Free energy of dense polymers with rings on the square lattice

Each edge of the infinite square lattice is empty (0) or carries a bond (1). A vertex has Boltzmann weight 1 with one bond; 2 with two bonds in line or two bonds at a right angle; and is otherwise forbidden. Bound κ = lim Z^(1/N), where Z sums these weights on a rectangle of N vertices, with the outgoing edges free. The free energy per vertex is −kT ln κ.

Bounds are rounded outwards (lower ones down, upper ones up). Gaps and percentages come from the printed numbers.

Let λₙ and μₙ be the growth factors of Z per row on an open strip and on a cylinder, with rows of n vertices. Building Z column by column instead uses a matrix S that is symmetric, because the weights are mirror symmetric. Rayleigh's principle for S, with half of a strip as trial vector, gives κ^(n−m) ≥ λₙ/λₘ for even m < n, and tr Sⁿ gives κⁿ ≤ μₙ for even n (Calkin–Wilf).

Each growth factor is the top eigenvalue of a transfer matrix T, in which a row stands for the n edges that lead to the next. Rows equivalent under spatial symmetry form one class. Entry (i, j) sums the weights of all rows of class j that can follow one of class i. Rows that are forbidden, or that nothing can follow, are left out.

With no vertices a row is one free edge, so λ₀ = 2.
Strip of 1, on 0, 1: T = [4 5; 5 2], so λ₁ = 3 + √26 ≈ 8.0990.
Strip of 2, on 00, 01, 11: T = [10 18 13; 9 15 6; 13 12 4] has the characteristic factor x³ − 29x² − 153x + 495, so λ₂ ≈ 33.163.
Cylinder of 2, joined both ways round, on 00, 01, 11: T = [6 8 9; 4 9 2; 9 4 4] has the characteristic factor x³ − 19x² − 7x + 401, so μ₂ ≈ 18.171.
Strip of 3, on 000, 001, 010, 011, 101, 111: T = [24 46 13 50 20 33; 23 26 25 47 4 14; 13 50 2 12 33 18; 25 47 6 22 14 12; 20 8 33 28 0 4; 33 28 18 24 4 8] maps (48, 37, 32, 34, 25, 32) to (6526, 5012, 4347, 4613, 3392, 4368), so 5012/37 ≤ λ₃ ≤ 4368/32. Numerically, λ₃ ≈ 135.78.
Cylinder of 3, on 000, 001, 011, 111: T = [14 27 36 13; 9 26 21 10; 12 21 20 4; 13 30 12 8] maps (37, 27, 24, 27) to (2462, 1809, 1599, 1795), so 1795/27 ≤ μ₃ ≤ 1809/27. Numerically, μ₃ ≈ 66.725.
Strip of 4, on 0000, 0001, 0010, 0011, 0101, 0110, 0111, 1001, 1011, 1111: T = [58 110 70 126 56 53 122 53 112 85; 55 67 91 90 60 61 107 14 44 38; 35 91 59 79 65 14 56 56 97 42; 63 90 79 97 34 42 70 32 46 28; 28 60 65 34 85 14 46 12 38 12; 53 122 28 84 28 4 24 85 84 36; 61 107 56 70 46 12 44 38 40 24; 53 28 112 64 24 85 76 4 16 20; 56 44 97 46 38 42 40 8 20 8; 85 76 84 56 24 36 48 20 16 16] maps (42, 32, 29, 30, 19, 28, 26, 25, 21, 25) to (23288, 17647, 16033, 16835, 10602, 15519, 14454, 14038, 11711, 14066), so 17647/32 ≤ λ₄ ≤ 14066/25. Numerically, λ₄ ≈ 556.11.
Cylinder of 4, on 0000, 0001, 0011, 0101, 0111, 1111: T = [34 88 132 16 112 49; 22 78 76 28 81 18; 33 76 101 8 52 20; 8 56 16 49 36 4; 28 81 52 18 44 8; 49 72 80 8 32 16] maps (59, 40, 41, 20, 32, 38) to (16704, 11370, 11712, 5652, 9096, 10843), so 5652/20 ≤ μ₄ ≤ 11712/41. Numerically, μ₄ ≈ 284.51.

Each eigenvalue lies between a Rayleigh quotient and the largest ratio (Tv)ᵢ/vᵢ of a positive vector (Collatz–Wielandt), and what follows uses those enclosures unrounded, or the exact values. The table skips some odd n, takes the best m, and gives the least gap so far in ln κ over the estimated entropy, Δ ≈ 0.906 per vertex.
n | m | κ ≥ | κ ≤ | gap/Δ | time
1 | 0 | 4.0495 | – | – | <0.01 s
2 | 0 | 4.0720 | 4.2628 | 5.1% | <0.01 s
3 | 2 | 4.0943 | – | 4.5% | <0.01 s
4 | 2 | 4.0949 | 4.1070 | 0.33% | <0.01 s
5 | 4 | 4.0955 | – | 0.31% | <0.01 s
6 | 4 | 4.0955 | 4.0970 | 0.040% | <0.01 s
8 | 6 | 4.09561 | 4.09580 | 0.0051% | <0.01 s
10 | 8 | 4.095616 | 4.095646 | 0.00081% | 0.01 s
12 | 10 | 4.0956168 | 4.0956217 | 0.00013% | 0.04 s
14 | 12 | 4.09561680 | 4.09561767 | 2.3×10⁻⁵% | 0.2 s
16 | 14 | 4.09561680 | 4.09561697 | 4.6×10⁻⁶% | 0.7 s

Parity matters here: μ₃^(1/3) = 4.056 is below κ. In ln κ, the row n = 4 lies 0.019% of Δ below the best lower bound and 0.31% above the best upper one, whereas the naive λ₄^(1/4) = 4.856 lies 19% above the upper.

Altogether 1.409917328 ≤ ln κ ≤ 1.409917371. Averaging each vertex weight independently, like Pauling, gives κ ≈ 4 × 16/16 = 4.0000, whose logarithm lies 2.6% of Δ below the lower bound.